Searching for the best lower bound from a fixed number of operators: 6 electrons in 5 orbitals of [HC≡C···H···CN]⁺ with H1 1.17 Å from C2 and 1.46 Å from C5

The reacting complex [HC≡C···H···CN]⁺, with H1 1.17 Å from C2 and 1.46 Å from C5, in a straight line. Bond lengths in Å: C2–C3 1.19. We keep 6 electrons in 5 localized RHF/cc-pVDZ orbitals, and freeze the other 20. Filled in the mean field: 1 = sp(C5), 2 = σ(H1–C2), 3 = π(C2–C3). Empty: 4 = π*(C2–C3), 5 = σ*(H1–C2).

Let a_p and b_p remove an up and a down electron from orbital p, and E_pq = a_p†a_q + b_p†b_q. Then H = Σ h_pq E_pq + ½ Σ (pq|rs) (E_pq E_rs − δ_qr E_ps) is defined by these rounded integrals, with h_pq = h_qp and (pq|rs) = (qp|rs) = (rs|pq). Any others are set to zero. That can drop small repulsion integrals. With that and the rounding, this H is only a model of the active space. Energies are in millihartree.
h11 = −2505, h22 = −3083, h33 = −2399, h44 = −2132, h55 = −2094, h12 = −125, h15 = −143, h25 = 30, h34 = −300
(11|11) = 654, (11|22) = 333, (11|33) = 193, (11|44) = 209, (11|55) = 476, (22|22) = 701, (22|33) = 391, (22|44) = 447, (22|55) = 615, (33|33) = 506, (33|44) = 496, (33|55) = 320, (44|44) = 519, (44|55) = 363, (55|55) = 697
(12|12) = 11, (15|15) = 76, (23|23) = 20, (24|24) = 44, (25|25) = 131, (34|34) = 139, (35|35) = 8, (45|45) = 16
(11|12) = 19, (11|15) = −80, (11|25) = 80, (11|34) = 42, (22|12) = 2, (22|15) = 91, (22|25) = −42, (22|34) = 128, (33|12) = −16, (33|15) = 39, (33|25) = −73, (33|34) = −12, (44|12) = −17, (44|15) = 47, (44|25) = −86, (44|34) = 12, (55|12) = 32, (55|15) = 73, (55|25) = 71, (55|34) = 102
(12|15) = 12, (12|25) = 35, (12|34) = −4, (13|23) = −3, (13|24) = −3, (13|35) = 2, (13|45) = 3, (14|23) = −3, (14|24) = −6, (14|35) = 3, (14|45) = 4, (15|25) = 9, (15|34) = 17, (23|24) = 27, (23|35) = −11, (23|45) = −15, (24|35) = −16, (24|45) = −24, (25|34) = −33, (35|45) = 11

E₀ is the lowest energy of this finite-basis H for 6 electrons with total spin 0. ⟨H⟩ is linear in the moments γ_pq = ⟨E_pq⟩ and Γ(pq|rs) = ⟨E_pq E_rs⟩ − δ_qr γ_ps, the spin-free one- and two-electron reduced density matrices (RDMs). As H is real, we can take the state to be real, with γ_pq = γ_qp and Γ(pq|rs) = Γ(rs|pq) = Γ(qp|sr). Minimizing ⟨H⟩ over all values of the moments that meet a chosen set of necessary conditions is a semidefinite program, and gives a lower bound (the variational 2-RDM method, or bootstrap).

Our operators are the excitations E_pq, the triplet excitations M_pq = √6 b_p†a_q, the singlet pairs S_pq = b_q a_p + b_p a_q, the triplet pairs T_pq = √6 a_q a_p, the hole pairs S† and T†, and c_p = √2 a_p and c†. The square roots only clear fractions. Averaging a state over all directions of its spin leaves γ and Γ unchanged, so we always do so, for trial states too. Then γ and Γ determine the averages of our operators' products. Normal ordering gives
⟨E_pq†E_rs⟩ = δ_pr γ_qs + Γ(qp|rs)
⟨M_pq†M_rs⟩ = 3δ_pr γ_qs − Γ(qp|rs) − 2Γ(qs|rp)
⟨S_pq†S_rs⟩ = Γ(pr|qs) + Γ(ps|qr)
For holes, add 2δ_pq w_rs + 2δ_rs w_pq − δ_ps w_rq − δ_rq w_ps to each Γ(pq|rs), where w = δ − γ.

The N-representability conditions that we impose are:
- Sum rules, two for the number of electrons and one for the total spin: Σ γ_pp = 6, Σ_r Γ(pq|rr) = 5γ_pq and Σ_r Γ(pr|rq) = −γ_pq.
- Box bounds: 0 ≤ γ_pp ≤ 2, 0 ≤ Γ(pp|qq) ≤ 4, and any other γ is within ±1 and Γ within ±2.
- ⟨A†A⟩ ≥ 0 for each single operator A above.
- The square O†O has ⟨O†O⟩ ≥ 0 for every real combination O of the operators in a chosen basis, so that their moment matrix ⟨A†B⟩ is positive semidefinite. It has a block for each type of operator, and the constant 1 counts as type E. Complete blocks give the P (S, T), Q (S†, T†) and G (E, M) conditions.

This H is small enough to diagonalize, so we do that first. To make a trial state, we take the main kets of the exact lowest state, and optimize and round their amplitudes. This trial state, which we don't normalize, gives an upper bound. In its kets, pq creates the singlet pair a_p†b_q† + a_q†b_p†, and pp creates a_p†b_p†.
ψ = 200|11 22 33⟩ − 34|11 22 44⟩ − 12|11 33 55⟩ − 7|22 33 55⟩ − 6|11 33 44⟩ − 3|11 23 45⟩ + 2|11 44 55⟩ − 2|12 33 44⟩ − 2|15 22 34⟩ + |11 25 34⟩ + |22 44 55⟩
Its energy is U ≈ −10544.734, and its correlation energy, counted from its first ket, is 38. The orbitals hold 2.00, 1.99, 1.94, 0.06 and 0.01 electrons. By the gap we mean U minus the lower bound, and by a gain or loss a rise or fall of the lower bound. We also solve with complete blocks beforehand, and use that bound and E₀ to judge our progress and decide when to stop.

We start with the operators that come nearest to annihilating ψ, those whose ⟨A†A⟩ in ψ is under 0.1 times its average over all states with this number and spin:
Block E: all but the constant, E11, E22, E33, E41, E42, E43, E51, E52 and E53
Block M: all but M31, M32, M34, M41, M42, M43, M51, M52, M53 and M54
Block S: all but S11, S12, S13, S22, S23 and S33
Block S†: all but S33†, S35†, S44†, S45† and S55†
Block T: all but T12, T13 and T23
Block T†: all but T35† and T45†
Block c: c4, c5
Block c†: c1†, c2†, c3†
The bound is then −11643.

We may add 12 operators, and want the smallest gap. We first choose them greedily. At each step we look for single operators or small groups that would rule out the current minimizer, and shortlist them, mainly by cheap estimates that use ψ. We try each candidate by solving again, and keep the one that raises the bound most per operator. Those that we show or work through are picked afterwards: the winner, and a sample that favours large gains and violations. Choices are made before rounding, and ties or very near ties are broken arbitrarily. Gains, losses and computed bounds follow from the rounded gaps, so a very small gain or loss shows as zero. Moments, matrix entries, weights and other diagnostics are each rounded from unrounded values, so they can disagree in the last digits, or show as zero when small. Numbers are computed in floating point unless they are called proved. Proved bounds are rounded outwards, and the windows between them come from the printed numbers, as do percentages. By the minimizer we mean the optimal moments, taken near their analytic centre if they aren't unique.

The dual solution is a certificate: it writes ⟨H⟩ as the bound plus nonnegative terms, such as weighted squares. A term's slack is its value in ψ, so the slacks add up to the gap and show where the bound, or ψ, falls short. In a tight certificate, an operator's square can therefore have a large weight only if the operator nearly annihilates ψ. A certificate's split into squares isn't unique, so squares that we quote in different places can come from different splits.

Step 1. The gap is 1098. We try 36 candidates, and show 8.
Slack in each block or other part of the certificate, leaving out any that rounds to zero: box bounds 1064, single operators 16, E 7, M 3, S 3, S† 3, T 1, T† 1.
Terms with most slack, taking at most one from each block: 131(2 + Γ(25|25)) has 246; 139(2 + Γ(34|34)) has 232; 76(2 + Γ(15|15)) has 147.
(a) The minimizer has Γ(15|34) = −2 (−0.04 in ψ; coefficient 34 in ⟨H⟩, counting every term with this moment), Γ(25|34) = 2 (0.05 in ψ; coefficient −66 in ⟨H⟩), γ33 = 2, γ55 = 0, Γ(15|51) = 0, Γ(15|52) = 0, Γ(25|52) = 0 and Γ(34|43) = 0. For O = E15 − E25 + E43,
⟨O†O⟩ = [γ55 + Γ(15|51)] + [γ55 + Γ(25|52)] + [γ33 + Γ(34|43)] − 2Γ(15|52) + 2Γ(15|34) − 2Γ(25|34) = 0.00 + 0.00 + 2.00 + 0.00 − 4.00 − 4.00 = −6.00, against 1.8 in ψ.
Adding E43 would constrain Γ(34|34), Γ(25|34) and Γ(15|34), whose box-bound terms have slack 232 + 129 + 67 = 428. It gains 438.
(b) The minimizer has Γ(15|25) = −2 (0.00 in ψ; coefficient 18 in ⟨H⟩) and Γ(15|15) = −2 (−0.07 in ψ; coefficient 76 in ⟨H⟩). For A = S11†, B = S12† and C = S55†,
⟨A†A⟩ = 4 − 4γ11 + 2Γ(11|11) = 0
⟨A†B⟩ = −2γ12 + 2Γ(11|12) = 0, ⟨B†B⟩ = 2 − γ11 − γ22 + Γ(11|22) + Γ(12|21) = 0
⟨A†C⟩ = 2Γ(15|15) = −4, ⟨B†C⟩ = 2Γ(15|25) = −4, ⟨C†C⟩ = 4 − 4γ55 + 2Γ(55|55) = 4
So O = A + B + C has ⟨O†O⟩ = −12, against 3.7 in ψ.
Adding S55† would constrain Γ(25|25), Γ(15|15) and Γ(15|25), whose box-bound terms have slack 246 + 147 + 36 = 429. It gains 435.
Gains from other candidates: E53 → 93; M42 → 300; M53 → 258; S22 → 335; T13 → 2; c4† → 2.
We keep E43, which moves an electron from π(C2–C3) to π*(C2–C3). To see why E34 and E43 go together, note that E34|11 22 44⟩ = E43|11 22 33⟩. These kets have amplitudes −34 and 200 in ψ, so they cancel in E34 + 0.17 E43. Its square averages to 0.0020 in ψ, against 0.058 for E34 alone. The new certificate has E43 in the square of E34 − 0.47 E25 + 0.3 E43 + 0.24 E15 + …, with weight 230, and its cross terms with E43 supply all of the coefficient 139 of Γ(34|34) in ⟨H⟩.

Step 2. The gap is 660. We try 38 candidates, and show 10.
Slack by part: box bounds 632, single operators 4, E 11, M 1, S 8, S† 2, T† 2.
(a) The minimizer has Γ(14|24) = 2 (0.02 in ψ; coefficient −12 in ⟨H⟩). For A = M14 and B = M42,
⟨A†A⟩ = 3γ44 − 2Γ(11|44) − Γ(14|41) = 0.00
⟨A†B⟩ = −3Γ(14|24) = −6, ⟨B†B⟩ = 3γ22 − 2Γ(22|44) − Γ(24|42) = 5.77
So O = A + 0.6B has ⟨O†O⟩ = −5.1, against 2.0 in ψ.
Adding M42 would constrain Γ(24|24), Γ(24|35) and Γ(14|24), whose box-bound terms have slack 85 + 63 + 24 = 172. It gains 170.
(b) The minimizer has Γ(15|25) = −2 (0.00 in ψ; coefficient 18 in ⟨H⟩) and Γ(15|15) = −2 (−0.07 in ψ; coefficient 76 in ⟨H⟩). For A = S11†, B = S12† and C = S55†,
⟨A†A⟩ = 4 − 4γ11 + 2Γ(11|11) = 0.00
⟨A†B⟩ = −2γ12 + 2Γ(11|12) = 0.00, ⟨B†B⟩ = 2 − γ11 − γ22 + Γ(11|22) + Γ(12|21) = 0.00
⟨A†C⟩ = 2Γ(15|15) = −4, ⟨B†C⟩ = 2Γ(15|25) = −4, ⟨C†C⟩ = 4 − 4γ55 + 2Γ(55|55) = 3.98
So O = A + B + C has ⟨O†O⟩ = −12, against 3.7 in ψ.
Adding S55† would constrain Γ(25|25), Γ(15|15) and Γ(15|25), whose box-bound terms have slack 246 + 147 + 36 = 429. It gains 427.
Gains from other candidates: E22 → 2; E41, E42 and E53 → 199; E52 → 278; M51 → 181; M52 → 279; M53 → 85; S22 → 323; S44† → 108.
We keep S55†, which puts a singlet pair into σ*(H1–C2).

Step 3. The gap is 233.1. We try 36 candidates, and show 11.
Terms with most slack: 44(2 + Γ(24|24)) has 85; 32(2 − Γ(24|35)) has 63.
(a) The minimizer has Γ(14|35) = −2 (0.02 in ψ; coefficient 6 in ⟨H⟩), Γ(24|35) = 2 (0.02 in ψ; coefficient −32 in ⟨H⟩), γ33 = 1.93, γ44 = 0.08, Γ(14|41) = −0.07, Γ(14|42) = 0.00, Γ(24|42) = −0.06 and Γ(35|53) = −0.01. For O = E14 − E24 + E53,
⟨O†O⟩ = [γ44 + Γ(14|41)] + [γ44 + Γ(24|42)] + [γ33 + Γ(35|53)] − 2Γ(14|42) + 2Γ(14|35) − 2Γ(24|35) = 0.01 + 0.02 + 1.92 + 0.00 − 4.00 − 4.00 = −6.05, against 1.9 in ψ.
Adding E53 would constrain Γ(24|35), Γ(35|35) and Γ(14|35), whose box-bound terms have slack 63 + 16 + 12 = 91. It gains 85.1.
(b) The minimizer has Γ(14|24) = 2 (0.02 in ψ; coefficient −12 in ⟨H⟩), Γ(24|24) = −2 (−0.06 in ψ; coefficient 44 in ⟨H⟩) and γ22 = 1.97. For O = E14 − E24 − E42,
⟨O†O⟩ = [γ44 + Γ(14|41)] + [γ44 + Γ(24|42)] + [γ22 + Γ(24|42)] − 2Γ(14|42) − 2Γ(14|24) + 2Γ(24|24) = 0.01 + 0.02 + 1.91 + 0.00 − 4.00 − 4.00 = −6.06, against 1.8 in ψ.
Adding E42 would constrain Γ(24|24), Γ(24|35) and Γ(14|24), whose box-bound terms have slack 85 + 63 + 24 = 172. It gains 163.1.
Gains from other candidates: E42 and E53 → 192.3; M41 → 34.2; M42 → 161.4; M53 → 73.0; S12 → 23.7; S22 → 83.9; S33 → 26.7; S44† → 109.9; S45† → 78.4.
We keep E42, which moves an electron from σ(H1–C2) to π*(C2–C3). The new certificate has E42 in the square of E24 − 0.73 E35 − 0.27 E14 + 0.23 E42 + …, with weight 97, and its cross terms with E42 supply all of the coefficient 44 of Γ(24|24) in ⟨H⟩.

Step 4. The gap is 70.0. We try 32 candidates.
Slack by part: box bounds 28, single operators 7, E 20, M 2, S 2, S† 9, T 1, T† 1.
Terms with most slack: 8.0(2 + Γ(35|35)) has 16; 6.0(2 + Γ(14|35)) has 12; the square of E34 − 0.85 E25 + 0.41 E15 + 0.38 E43 + … with weight 139 has 11.
The off-diagonal moments that lower the minimizer's energy most, relative to ψ, are γ34 = 0.06 (0.00 in ψ; coefficient −600 in ⟨H⟩), Γ(34|34) = −0.52 (−0.33 in ψ; coefficient 139 in ⟨H⟩), Γ(11|25) = −0.14 (0.00 in ψ; coefficient 160 in ⟨H⟩) and Γ(25|25) = −0.27 (−0.12 in ψ; coefficient 131 in ⟨H⟩).
As a check, we then solve for each operator not yet in block E, with these gains: the constant → 1.0; E11 → 1.0; E22 → 0.9; E33 → 1.0; E41 → 12.3; E51 → 1.4; E52 → 9.8; E53 → 29.2.
And for each not yet in block M: M31 → 0.1; M32 → 2.1; M34 → 1.0; M41 → 11.5; M42 → 5.6; M43 → 12.1; M51 → 0.2; M52 → 1.5; M53 → 28.7; M54 → 1.0.
And for each not yet in block S: S11 → 0.7; S12 → 0.4; S13 → 11.0; S22 → 7.1; S23 → 1.9; S33 → 23.6.
And for each not yet in block S†: S33† → 17.3; S35† → 0.9; S44† → 4.1; S45† → 19.4.
And for each not yet in block T: T12 → 0.0; T13 → 6.7; T23 → 0.1.
And for each not yet in block T†: T35† → 1.1; T45† → 10.5.
The best of these is also the best of our candidates. We keep E53, which moves an electron from π(C2–C3) to σ*(H1–C2). The new certificate has E53 in the square of E24 − 0.47 E35 − 0.35 E14 − 0.09 E53 + …, with weight 98, and its cross terms with E53 supply all of the coefficient 8 of Γ(35|35) in ⟨H⟩.

In tables, O combines the new operators, and perhaps some already in the basis, so that its square has a negative average at the minimizer.

Steps 5 to 11, showing only what we keep:
step | gap | add | O | ⟨O†O⟩ | in ψ | gain
5 | 40.8 | S33†, S44† | S33† + 0.3 S44† | −0.29 | 0.066 | 20.8
6 | 20.03 | S45† | S23† − 0.2 S45† | −0.066 | 0.053 | 7.69
7 | 12.34 | E52 | E25 − 0.9 E34 − 0.2 E43 + 0.2 E52 | −0.055 | 0.030 | 3.66
8 | 8.68 | E51 | E15 + 0.9 E34 + 0.2 E43 + 0.1 E51 | −0.023 | 0.0073 | 1.52
9 | 7.16 | S22 | S55 + 0.5 S25 + 0.1 S22 | −0.017 | 0.012 | 1.18
10 | 5.98 | S11 | S55 + 0.08 S22 + 0.05 S11 | −0.0061 | 0.0027 | 0.84
11 | 5.14 | E33 | E34 + 0.5 E25 + 0.15 E43 − 0.04 E33 + 0.03 E51 | −0.0047 | 0.0068 | 0.27

With 12 operators added, the bound is −10549.60 and the gap is 4.87.

Later choices can make earlier ones redundant, so we next try swaps. We take out each of the added operators in turn, try up to 20 likely others in its place, and list the best of them. For up to seven rounds we make the best swap, unless it gains very little. After the first round, a table may show only the best swap and a random sample of the others.

Swap 1. The gap is 4.87.
Slack by part: E 1.94, M 0.35, S 0.49, S† 1.84, T† 0.25.
Terms with most slack: the square of E23 + 0.66 E45 − 0.59 E24 + 0.51 E35 + … with weight 64 has 1.0; the square of S23† + 0.62 S24† − 0.17 S13† − 0.08 S45† + … with weight 135 has 0.9.
take out | gap without it | put in | gap then
E33 | 5.14 | 1 | 4.89
E42 | 5.26 | E22 | 4.66
E43 | 17.37 | M42 | 16.08
E51 | 6.16 | 1 | 5.62
E52 | 8.01 | E22 | 7.27
E53 | 5.10 | E22 | 4.57
S11 | 5.63 | E22 | 4.79
S22 | 6.57 | 1 | 5.19
S33† | 19.69 | S33 | 8.31
S44† | 21.54 | S33 | 9.47
S45† | 7.27 | E22 | 5.97
S55† | 10.79 | E22 | 8.31
We swap E53 for E22.

Swap 2. The gap is 4.57.
take out | gap without it | put in | gap then
E33 | 5.14 | 1 | 4.78
E42 | 4.80 | S33 | 4.52
E43 | 18.56 | T45† | 15.69
S45† | 18.24 | E53 | 5.97
S55† | 24.73 | E53 | 8.31
Without E42, the minimizer has Γ(35|35) = −0.018 (−0.001 in ψ; coefficient 8 in ⟨H⟩), Γ(45|45) = 0.0003 (0.0035 in ψ; coefficient 16 in ⟨H⟩), Γ(25|25) = −0.149 (−0.119 in ψ; coefficient 131 in ⟨H⟩), Γ(22|22) = 1.98, Γ(23|23) = 0.01, Γ(24|24) = −0.078, Γ(33|33) = 1.94, Γ(34|34) = −0.326, Γ(44|44) = 0.0581 and Γ(55|55) = 0.015. For O = S44 + 0.8 S55 + 0.2 S33 + 0.1 S22,
⟨O†O⟩ = 2Γ(44|44) + 1.28Γ(55|55) + 0.08Γ(33|33) + 0.02Γ(22|22) + 3.2Γ(45|45) + 0.8Γ(34|34) + 0.4Γ(24|24) + 0.64Γ(35|35) + 0.32Γ(25|25) + 0.08Γ(23|23) = 0.3302 (diagonal) − 0.3494 (cross terms) = −0.0192, against 0.010 in ψ.
We swap E42 for S33.

Swap 3. The gap is 4.52.
take out | gap without it | put in | gap then
E22 | 5.07 | 1 | 4.73
E33 | 5.09 | 1 | 4.64
E43 | 18.35 | T45† | 15.09
E51 | 5.83 | T45† | 5.61
E52 | 7.08 | S35† | 6.73
S11 | 5.00 | 1 | 4.80
S22 | 5.55 | M52 | 5.20
S33 | 4.80 | M52 | 4.57
S33† | 8.34 | S23 | 6.74
S44† | 34.7 | E42 | 8.39
S45† | 78.9 | E53 | 8.03
S55† | 9.26 | M32 | 8.24
These swaps would gain very little, if anything, so we stop.

A greedy search favours the blocks that it has already opened. So for each block that lacks more than 5 operators at the start, we also try filling it first, and using the others only once it stops gaining. In both stages we undo any last steps that gain little per operator. These are the operators picked, with the gap after each:
Block E first: E43 → 660; E52 → 382; E42 → 216.8; E51 → 77.9; E53 → 50.4; the constant and E33 → 40.3; E11 → 37.5; S55† → 24.63; S33 → 13.11; S22 → 8.87; S11 → 7.57.
Block M first: M42 → 798; M52 → 515; M51 → 372; M34 and M43 → 106.5; M53 → 41.6; M41 → 31.5; M32 → 29.70; M54 → 28.80; S55† → 21.41; E43 → 14.27; S44† → 12.01.
Block S first: S22 → 763; S33 → 504; S11 → 357; S23 → 234.8; S12 → 174.9; S13 → 150.9; E43 → 28.07; S55† → 17.14; S33† and S44† → 9.20; E52 → 7.45; S45† → 6.03.
We also try a beam search, with a tighter shortlist. It extends each basis by only its most promising candidates, and keeps the best four such bases of each size, counting those with equal gaps as one. It picks these, with the gap after each: E43 → 660; S55† → 233.1; S44† → 123.2; E53 → 38.0; S33† → 21.96; S45† → 12.38; E52 → 8.98; E51 → 7.47; S11 and S22 → 5.61; M34 and M43 → 4.62.

We can also work downwards, by completing blocks and then repeatedly dropping the new operators that the certificate needs least, until few enough are left:
blocks completed | new operators | gap with them all | left after pruning | gap
all | 41 | 2.356 | E22, E33, E43, E51, E52, M34, M43, M52, S11, S22, S44†, S55† | 20.63

The best choice that we kept is E22, E33, E43, E51, E52, S11, S22, S33, S33†, S44†, S45† and S55†, with a gap of 4.52 against the greedy 4.87. It has 10 operators in common with the greedy choice.

Completing every block, which gives all of P, Q and G, would leave a gap of 2.356. Adding the T1 and T2 conditions as well, ⟨O†O + OO†⟩ ≥ 0 for every cubic O, would leave 0.336.

The sum-of-squares certificate for the conditions that we chose, rounded to rational numbers and verified in exact arithmetic, proves E₀ ≥ −10549.26. These are some of its main squares:
weight | operator | slack
214 | S22† + 0.24 S11† + 0.08 S55† + 0.08 S12† + … | 0.26
199 | E25 + 0.2 E12 + 0.16 E55 − 0.16 E34 + … | 0.26
183 | E34 − 0.27 E33 + 0.27 E22 + 0.25 E55 + … | 0.37
104 | S55 + 0.5 S25 + 0.07 S22 + 0.05 S44 + … | 0.16
93 | S33† + 0.17 S44† − 0.12 S34† + 0.05 S15† + … | 0.01
15 | S25 − 0.89 S44 − 0.15 S33 + 0.12 S34 + … | 0.11
Note that S22†|11 33 55⟩ = S55†|11 22 33⟩. These kets have amplitudes −12 and 200 in ψ, so they cancel in S22† + 0.06 S55†. Its square averages to 0.0035 in ψ, against 0.018 for S22† alone.
Since E25 puts an electron into the nearly full σ(H1–C2), it nearly annihilates ψ, and its square averages to only 0.0083 there.
Since E34 puts an electron into the nearly full π(C2–C3), it nearly annihilates ψ, and its square averages to only 0.058 there.

With the trial state, we have proved −10549.26 ≤ E₀ ≤ −10544.73, a window of 4.53, or 12% of ψ's correlation energy. Our earlier diagonalization gave E₀ ≈ −10545.07, so the lower bound is off by 4.19 and the upper by 0.34.